A correlation in the Ising model with couplings of both signs on the hyperhoneycomb lattice with two types of bond

The infinite hyperhoneycomb lattice has sites A, B, C and D in each cell (x,y,z). With a bare letter meaning cell 0, the bonds of type 1 are the translates of A–B, A–B(0,−1,0), C–D and C–D(−1,0,0); those of type 2 are the translates of A–D(0,0,−1) and B–C. Each site has a spin + or −, and δᵢⱼ is 1 for equal spins and 0 otherwise. The Boltzmann weight has a factor 2^δᵢⱼ for each bond of type 1 and (3/5)^δᵢⱼ for each bond of type 2. Up to a shift of the energy's zero, that is H = −ΣJσᵢσⱼ with βJ₁ = 0.347 and βJ₂ = −0.255. Bound ⟨δᵢⱼ⟩ on sites A and B, averaged over the lattice's symmetries, in any periodic Gibbs state.

Bounds are rounded outwards (lower ones down, upper ones up), and the gaps between them come from the printed numbers.

Averaging over lattice symmetries and reversing all spins keeps a state Gibbs. In a Gibbs state any finite set of free sites has Boltzmann probabilities given its boundary (the Dobrushin–Lanford–Ruelle equations), but the boundary's distribution is unknown. So any quantity's average lies between its least and greatest conditional mean, and terms that average to zero by symmetry may be added to it first. The tables give these conditional means, with one boundary state for each distinct row of means, and in each ⟨X⟩ is the wanted average.

Let site 0 = A be free, with the boundary 1 = B, 2 = B(0,−1,0), 3 = D(0,0,−1). Take X = (δ₀₁ + δ₀₂)/2.
boundary | odds +:− | X
+++ | 12:5 | 12/17
++− | 20:3 | 20/23
+−+ | 3:5 | 1/2
X is least at +−+, so ⟨X⟩ ≥ 1/2. X is greatest at ++−, so ⟨X⟩ ≤ 20/23.

Let sites 0 = B(0,−1,0) and 1 = A be free, with the boundary 2 = A(0,−1,0), 3 = C(0,−1,0), 4 = B, 5 = D(0,0,−1). Take X = δ₀₁ and Y = (δ₀₂ + δ₁₄)/2. By symmetry ⟨X⟩ = ⟨Y⟩.
boundary | odds ++:+−:−+:−− | X | Y | X − (4/9)(X − Y) | X + (2/3)(X − Y)
++++ | 36:15:15:25 | 61/91 | 51/91 | 0.621 | 0.744
+++− | 60:9:25:15 | 75/109 | 77/109 | 0.696 | 0.676
++−+ | 36:60:15:100 | 136/211 | 128/211 | 0.628 | 0.670
++−− | 60:36:25:60 | 120/181 | 96/181 | 0.604 | 0.751
+−+− | 100:15:15:9 | 109/139 | 115/139 | 0.803 | 105/139
+−−+ | 60:100:9:60 | 120/229 | 160/229 | 1240/2061 | 0.408
X − (4/9)(X − Y) is least at +−−+, so ⟨X⟩ ≥ 1240/2061. X + (2/3)(X − Y) is greatest at +−+−, so ⟨X⟩ ≤ 105/139.

Let sites 0 = A, 1 = B and 2 = A(0,1,0) be free, with the boundary 3 = B(0,−1,0), 4 = D(0,0,−1), 5 = C, 6 = B(0,1,0), 7 = D(0,1,−1). Take X = (δ₀₁ + δ₁₂)/2, Y = (δ₀₃ + δ₂₆)/2, V = (δ₀₄ + δ₂₇)/2 and W = δ₁₅. By symmetry ⟨X⟩ = ⟨Y⟩ and ⟨V⟩ = ⟨W⟩.
boundary | X | Y | V | W | X − (3/19)(V − W) | X + (8/9)(X − Y) − (4/7)(V − W)
+++++ | 0.658 | 0.509 | 0.509 | 0.404 | 0.641 | 0.730
++++− | 0.638 | 0.638 | 0.396 | 0.478 | 0.651 | 0.685
+++−+ | 227/332 | 211/332 | 0.341 | 51/166 | 0.678 | 0.707
+++−− | 181/272 | 147/272 | 147/272 | 3/8 | 0.639 | 0.682
++−++ | 0.6778 | 0.5911 | 0.5911 | 0.3470 | 0.639 | 0.615
++−+− | 0.707 | 0.707 | 0.406 | 0.282 | 0.687 | 0.636
++−−+ | 195/308 | 199/308 | 0.41153 | 69/154 | 0.63888 | 0.642
+−++− | 0.6488 | 0.7604 | 0.2396 | 0.5535 | 0.698 | 0.729
+−+−+ | 229/368 | 275/368 | 93/368 | 3/8 | 0.642 | 0.581
+−−+− | 0.7583 | 0.8145 | 0.1855 | 0.2250 | 0.765 | 0.7309
X − (3/19)(V − W) is least at ++−−+, so ⟨X⟩ ≥ 0.6388. X + (8/9)(X − Y) − (4/7)(V − W) is greatest at +−−+−, so ⟨X⟩ ≤ 0.7309.

Using every such identity gives a linear program for the boundary states' probabilities. Each row below adds one set of free sites, which replaces any that it contains. Gaps are relative to |⟨δᵢⱼ⟩ − 1/2|, the distance from random states, which is 0.166 at the Monte Carlo estimate ⟨δᵢⱼ⟩ ≈ 0.666.
region added | unknowns | ⟨δᵢⱼ⟩ ≥ | ⟨δᵢⱼ⟩ ≤ | gap | time
each single site | 3 | 0.500 | 0.870 | 223% | 0.02 s
B(0,−1,0), A | 6 | 0.603 | 0.755 | 92% | 0.02 s
D(0,0,−1), A | 10 | 0.603 | 0.755 | 92% | 0.02 s
A, B, A(0,1,0) | 14 | 0.638 | 0.731 | 56% | 0.03 s
B(0,−1,0), C(0,−1,0), A | 22 | 0.639 | 0.714 | 45% | 0.06 s
B(0,−1,0), A, B, A(0,1,0) | 32 | 0.647 | 0.704 | 34% | 0.07 s
A, B, A(0,1,0), B(0,1,0), A(0,2,0) | 48 | 0.649 | 0.701 | 31% | 0.1 s
B(0,−1,0), A, B, A(0,1,0), B(0,1,0), A(0,2,0) | 84 | 0.650 | 0.700 | 30% | 0.2 s
A, B, A(0,1,0), B(0,1,0), A(0,2,0), B(0,2,0), A(0,3,0) | 148 | 0.651 | 0.700 | 30% | 0.8 s
B(0,−1,0), A, B, A(0,1,0), B(0,1,0), A(0,2,0), B(0,2,0), A(0,3,0) | 284 | 0.651 | 0.700 | 30% | 3 s

In row 8, the range is [0.612, 0.730] from one region and its own symmetries alone, the same with identities between single sites and [0.650, 0.700] with those between pairs. With the weight 2^(δᵢⱼ) changed to w^(δᵢⱼ), row 8 gives [0.550, 0.562] at w = 5/4, [0.588, 0.616] at w = 3/2, [0.731, 0.806] at w = 3 and [0.799, 0.907] at w = 5.